Three strictly correlated electrons in a dot of 11 squares

In the continuous plane, the density ρ is constant on unit squares, listed with their lowest corners: A (3,0) 0.1, B (1,1) 0.2, C (2,1) 0.1, D (3,1) 0.2, E (0,2) 0.7, F (1,2) 0.3, G (2,2) 0.2, H (3,2) 0.7, J (1,3) 0.2, K (2,3) 0.1, L (3,3) 0.2. Pairs at distance d repel with w = 1/d. V is the least mean repulsion of any plan, a joint distribution of the 3 positions with density ρ.

Bounds on V are rounded outwards (lower ones down, upper ones up). Gaps come from the printed numbers.

With ∫rρ = (6.6, 7.3) and ∫r²ρ = 38.60, the mean d² of a pair is at most (38.60 − 96.85/3) ≈ 6.32, which would need a fixed centre of mass. As w is falling and convex in d², V ≥ 1.193.

A plan on cell centres becomes a continuous one, with the same distances, when all particles slide together across their cells. This one gives V ≤ 1.497:
probability | cells | d² | repulsion, rounded
0.1 | AFH | 8, 4, 4 | 0.3536 + 0.5000 + 0.5000 = 1.3536
0.2 | BHJ | 5, 4, 5 | 0.4472 + 0.5000 + 0.4472 = 1.3944
0.1 | CEH | 5, 2, 9 | 0.4472 + 0.7071 + 0.3333 = 1.4876
0.1 | DEG | 10, 2, 4 | 0.3162 + 0.7071 + 0.5000 = 1.5233
0.1 | DEL | 10, 4, 10 | 0.3162 + 0.5000 + 0.3162 = 1.1324
0.2 | EFH | 1, 9, 4 | 1.0000 + 0.3333 + 0.5000 = 1.8333
0.1 | EGL | 4, 10, 2 | 0.5000 + 0.3162 + 0.7071 = 1.5233
0.1 | EHK | 9, 5, 2 | 0.3333 + 0.4472 + 0.7071 = 1.4876

For a lower bound, take any plan and round each coordinate up or down at random, independently and without bias, to a mesh of spacing h. That adds a variance of h²/6 on average, so if w″ ≤ κ the repulsion rises by at most κh²/6 for each pair and axis, or κh² in all. Lowering 1/d to (3c² − d²)/(2c³) for d < c makes κ = 2/c³. Whatever the plan, each cell's weight goes equally to its corners, giving node occupations m. So for any potential u on the nodes, the rounded plan costs at least the mesh bound, Σmu + min(repulsion − Σu), minimized over all their configurations. For h = 1 and c = 2.4, with an optimal u rounded:
y = 0, x = 3, 4: m = 0.025, 0.025; u = 0.078, 0
y = 1, x = 1, 2, 3, 4: m = 0.05, 0.075, 0.1, 0.075; u = 0.231, 0.305, 0.276, 0.129
y = 2, x = 0, 1, 2, 3, 4: m = 0.175, 0.3, 0.2, 0.3, 0.225; u = 0.189, 0.393, 0.504, 0.423, 0.236
y = 3, x = 0, 1, 2, 3, 4: m = 0.175, 0.3, 0.2, 0.3, 0.225; u = 0.189, 0.387, 0.479, 0.404, 0.217
y = 4, x = 1, 2, 3, 4: m = 0.05, 0.075, 0.075, 0.05; u = 0.238, 0.28, 0.24, 0.101
Rounded down, Σmu is 0.9763 and the minimum is 0.2214, with particles at (4, 1), (1, 2) and (2, 3).

Finer meshes, with upper bounds from sliding plans across cells of side h (the best of which stands for V in gap/V), give
h | nodes | c | mesh bound | κh², rounded up | V ≥ | V ≤ | gap/V | time
1 | 20 | 2.4 | 1.197 | 0.145 | 1.052 | 1.497 | 33% | 0.02 s
1/2 | 61 | 2.1 | 1.276 | 0.054 | 1.222 | 1.355 | 10% | 0.07 s
1/3 | 124 | 2 | 1.294 | 0.028 | 1.266 | 1.342 | 5.7% | 0.2 s
1/4 | 209 | 1.9 | 1.307 | 0.019 | 1.288 | 1.335 | 3.5% | 1 s
1/6 | 445 | 1.9 | 1.3097 | 0.0081 | 1.3016 | 1.3309 | 2.2% | 12 s

Averages over the finest plan (uncertified):
one electron in | the others' centre | nearest neighbour
A, around (3.5, 0.5) | (2.1, 2.7) | 2.3
B, around (1.5, 1.5) | (2.3, 2.9) | 2.0
C, around (2.5, 1.5) | (2.2, 3.0) | 2.0
D, around (3.5, 1.5) | (1.9, 2.8) | 2.0
E, around (0.5, 2.5) | (3.0, 2.4) | 2.1
F, around (1.5, 2.5) | (2.6, 2.3) | 1.9
G, around (2.5, 2.5) | (2.2, 2.4) | 1.8
H, around (3.5, 2.5) | (1.4, 2.4) | 2.0
J, around (1.5, 3.5) | (2.3, 2.0) | 2.0
K, around (2.5, 3.5) | (2.1, 2.0) | 2.0
L, around (3.5, 3.5) | (1.9, 2.1) | 1.9